Extended Bose–Hubbard model on the two-leg ladder at filling 1/2

Each site of the infinite two-leg ladder holds any number of bosons, n = b†b. A site has 2 leg bonds and 1 rung bond.
H = −Σ_leg K_ij − 3 Σ_rung K_ij + 5 Σ_leg n_i n_j + 15 Σ_rung n_i n_j + Σ u_i, with K_ij = b_i†b_j + h.c. and u = 20n(n − 1).
Bound e, the lowest energy per site at mean density ⟨n⟩ = 1/2.

Bounds and percentage ranges are rounded outwards (lower ends down, upper ends up). Gaps and other percentages come from the printed numbers.

Anderson's bound writes H as a sum of overlapping cluster Hamiltonians h, each at least its lowest level. Single bonds need no chemical potential here. Each h conserves N = Σ n, so small N can be diagonalized (levels at or near the minimum are rounded down, to certified floors). For the tail of large N, h is bounded by a sum of one-site floors, since ±K_ij ≤ n_i + n_j, and n_i n_j ≥ 0.
A leg bond has h = −K₁₂ + 5n₁n₂ + 0.2(u₁ + u₂). On |1, 1⟩, |2, 0⟩ (symmetrized) it is [5, −2; −2, 8]. For N = 0…2 the lowest levels are 0, −1.0001, 4. For whole n the floor is 4n² − 5n ≥ 8n − 10 on each end, so h ≥ 8N − 20, which is at least 4 from N = 3 on.
A rung bond has 3 times the h of a leg bond.
So e ≥ −1.0001 + 1/2 × (−3.0003) ≥ −2.501.

For the star of bonds around a site, let h be 0.49u − 5.48n at the centre, plus the mean of 0.3u − 2.39n − K + 5n n_centre over its 2 leg neighbours, plus 0.21u − 3.09n − 1.5K + 7.5n n_centre for its rung neighbour. For N = 0…6 the lowest levels are 0, −6.283, −5.951, −6.279, −2.126, 3.227, 8.7. For whole n the floor is 9.8n² − 17.78n ≥ 5n − 12.98 on the centre, 3n² − 4.695n ≥ 5n − 7.39 on each of 2 tips and 4.2n² − 8.79n ≥ 5n − 10.78 on one tip, so h ≥ 5N − 38.54, which is at least −3.54 from N = 7 on. The stars add up to H with u replaced by u − 10.96n, so e ≥ 5.48 − 6.283 ≥ −0.803.

Trial states bound e from above. The best Gutzwiller product of one-site states that was found has n = 0 on 2 of 4 sites, and n = 1 on 2 of 4 sites. On-site energy 0, neighbours' interaction 0 and hopping 0 give, allowing 0.001 for rounding errors, e ≤ 0.001. Products of clusters of 2 sites, holding all the rung bonds, give −0.449. Matrix-product states of bond dimension 2, 4, 8 and 12 give −0.510, −0.596, −0.612 and −0.612.

In the table, a cluster's bonds first have equal weights within a class, each with its share of its ends. Then each u, n, K_ij and n_i n_j gets its own weight. The chemical potential is optimized for every entry. Sectors up to the listed N are certified one by one, on symmetric states, which hold the lowest level by Perron–Frobenius. A double star is a bond and every bond that touches it. 'With all neighbours' adds every adjacent site, and all bonds among them. A ball of radius 2 has the sites within two steps of one, and their bonds. Gaps from the reweighted bounds to −0.612 are relative to T = 1.39, the size of the hopping energy in the matrix-product state.
clusters | sites | N ≤ | states in the largest sector | e ≥ (equal) | e ≥ (reweighted) | gap | seconds
bonds | 2, 2 | 24 | 13 | −2.501 | −2.501 | 136% | 0.1
stars | 4 | 6 | 50 | −0.803 | −0.802 | 14% | 0.1
4-rings | 4 | 6 | 24 | −0.928 | −0.928 | 23% | 0.04
double stars | 6, 6 | 11 | 2184 | −0.816 | −0.700 | 6.3% | 2
two 4-rings on one bond | 6 | 11 | 1120 | −0.772 | −0.694 | 5.9% | 0.6
bonds with all neighbours | 6, 6 | 11 | 2184 | −0.760 | −0.694 | 5.9% | 3
balls of radius 2 | 8 | 14 | 58410 | −0.663 | −0.650 | 2.7% | 32
4-rings with all neighbours | 8 | 14 | 29160 | −0.723 | −0.650 | 2.7% | 8

Once averaged over the lattice's symmetries, a state has the same ⟨n⟩, ⟨u⟩ and ⟨K⟩ throughout each class, and reweighting exploits that. The optimum of the equally weighted balls of radius 2 has these uncertified averages:
part | averages | its best share of the class's u or K
α: 1 site of degree 3 | ⟨n⟩ = 0.50, ⟨u⟩ = 0.024 | 0.33
β: 2 sites of degree 3 | ⟨n⟩ = 0.50, ⟨u⟩ = 0.031 | 0.27
γ: 1 site of degree 3 | ⟨n⟩ = 0.50, ⟨u⟩ = 0.024 | 0.23
δ: 2 sites of degree 1 | ⟨n⟩ = 0.49, ⟨u⟩ = 0.035 | 0.06
ε: 2 sites of degree 2 | ⟨n⟩ = 0.50, ⟨u⟩ = 0.021 | 0.11
2 leg bonds α–β | ⟨K⟩ = 0.17 | 0.51
1 rung bond α–γ | ⟨K⟩ = 0.74 | 0.50
2 leg bonds β–δ | ⟨K⟩ = 0.21 | 0.17
2 rung bonds β–ε | ⟨K⟩ = 0.76 | 0.50
2 leg bonds γ–ε | ⟨K⟩ = 0.18 | 0.32
After reweighting, ⟨u⟩ = 0.025 on sites, ⟨K⟩ = 0.18 on leg bonds and ⟨K⟩ = 0.77 on rung bonds. Leaving the weights of n, of u or of the bonds unoptimized gives −0.656, −0.653 or −0.663. With all weights free, also making equivalent sites agree on every P(n) up to n = 4 adds nothing visible. At the reweighted optimum (−0.650) the 8-site cluster has N = 3 and 5 with weights 0.50 and 0.50, and P(n) ≈ 0.501, 0.499, <0.001, … on a site of degree 3, against 0.501, 0.499, <0.001, … in the matrix-product state. Thus −0.650 ≤ e ≤ −0.612, and the Gutzwiller bound is too high by 44% to 47% of T.

With the hopping scaled by s, using reweighted two 4-rings on one bond:
s | e ≥ | Gutzwiller e ≤ | its largest |⟨b⟩|
1/4 | −0.037 | 0.001 | 0
1/2 | −0.164 | 0.001 | 0
3/4 | −0.389 | 0.001 | 0
5/4 | −1.057 | 0.001 | 0
3/2 | −1.458 | 0.001 | 0
2 | −2.342 | −0.049 | 0.55
As e is concave in s, the true hopping energy at s = 1 is at least (−1.458 + 0.612)/0.5 = −1.692 and at most (−0.612 + 0.164)/0.5 = −0.896.